Stability against breakup of a biexciton with hole masses 10 and 5 and electron masses 10 and 1

Four point charges move in continuous three-dimensional space, with H = Σ pᵢ²/2mᵢ + Σᵢ<ⱼ qᵢqⱼ/rᵢⱼ and ħ = 1. Particles 1 to 4 have charges +1, −1, +1, −1 and masses 10, 10, 5, 1. E is the bottom of the spectrum, at zero total momentum. Labels such as 12 name groups of particles. Is there a bound state, and by how much?

All bounds are rounded outwards (lower ones down, upper ones up). Percentages come from the printed numbers and, except the first trial function's, are rounded down.

By the HVZ theorem the continuum starts at the lowest breakup into two fragments. A trial energy proves binding only against lower bounds on those. A fragment with no attraction counts as 0, and a pair with attraction −g/r and ν = 1/mᵢ + 1/mⱼ has −g²/(2ν). Triples are bounded below by a verified local energy (Barta) or by their pairs. Upper bounds come from Gaussians or from their own breakups. Rounded outwards:
12: g = 1, ν = 0.2, energy −2.5
14: g = 1, ν = 1.1, energy [−0.454546, −0.454545]
23: g = 1, ν = 0.3, energy [−1.666667, −1.666666]
34: g = 1, ν = 1.2, energy [−0.416667, −0.416666]
123: [−2.503300, −2.500000], not shown to be below its pair 12
124: [−2.504100, −2.500000], not shown to be below its pair 12
134: [−0.479690, −0.477792], at least 5.1% below its pair 14
234: [−1.669220, −1.666666], not shown to be below its pair 23

The breakups are:
fragments | their charges | energy
12 + 34 | 0, 0 | [−2.916667, −2.916666]
124 + 3 | −1, +1 | [−2.504100, −2.500000]
123 + 4 | +1, −1 | [−2.503300, −2.500000]
14 + 23 | 0, 0 | [−2.121213, −2.121211]
234 + 1 | −1, +1 | [−1.669220, −1.666666]
134 + 2 | +1, −1 | [−0.479690, −0.477792]
13 + 24 | +2, −2 | 0
The lowest is 12 + 34.

A first trial function is exp(−Σ aᵢⱼrᵢⱼ²), with a₁₂ = 7.1, a₁₄ = 0.0027, a₂₃ = 0.021, a₃₄ = 0.19 and the rest zero. Its kinetic energy is (3/2)Σaν ≈ (3/2)(7.1 × 0.2 + 0.0027 × 1.1 + 0.021 × 0.3 + 0.19 × 1.2) ≈ 2.486. Each ⟨1/r⟩ is √(8/(πΩ)), where Ω is the pair's resistance in a network of conductances aᵢⱼ: Ω₁₂ = 0.1408, Ω₁₃ = 42.37, Ω₁₄ = 46.38, Ω₂₃ = 42.26, Ω₂₄ = 46.28, Ω₃₄ = 5.198. The potential energy is −4.253 + 0.2452 − 0.2343 − 0.2455 + 0.2346 − 0.6999 ≈ −4.953. The total, about −2.467, is 15% short of −2.916667.

Sums of such Gaussians, with every aᵢⱼ locally optimized as a random search adds terms, under a growing cap on their widths, give in ball arithmetic the upper bounds U. Margins are relative, and rounded down.
Gaussians | U | margin below −2.916667 | seconds
1 | −2.4729 | −15.3% | 0.04
3 | −2.8252 | −3.14% | 0.2
8 | −2.9085 | −0.281% | 0.4
20 | −2.915924 | −0.0255% | 1
60 | −2.916557 | −0.00378% | 2.1
200 | −2.916602 | −0.00223% | 8.0

The best U stays 6.4×10⁻⁵ above the fragments' upper bound, with ⟨r₂₄⟩ = 63 in the last trial state. So no binding is found, though these bounds don't exclude it. A separate splitting of H into triples gives E ≥ −3.0564, so the binding energy is at most 0.140.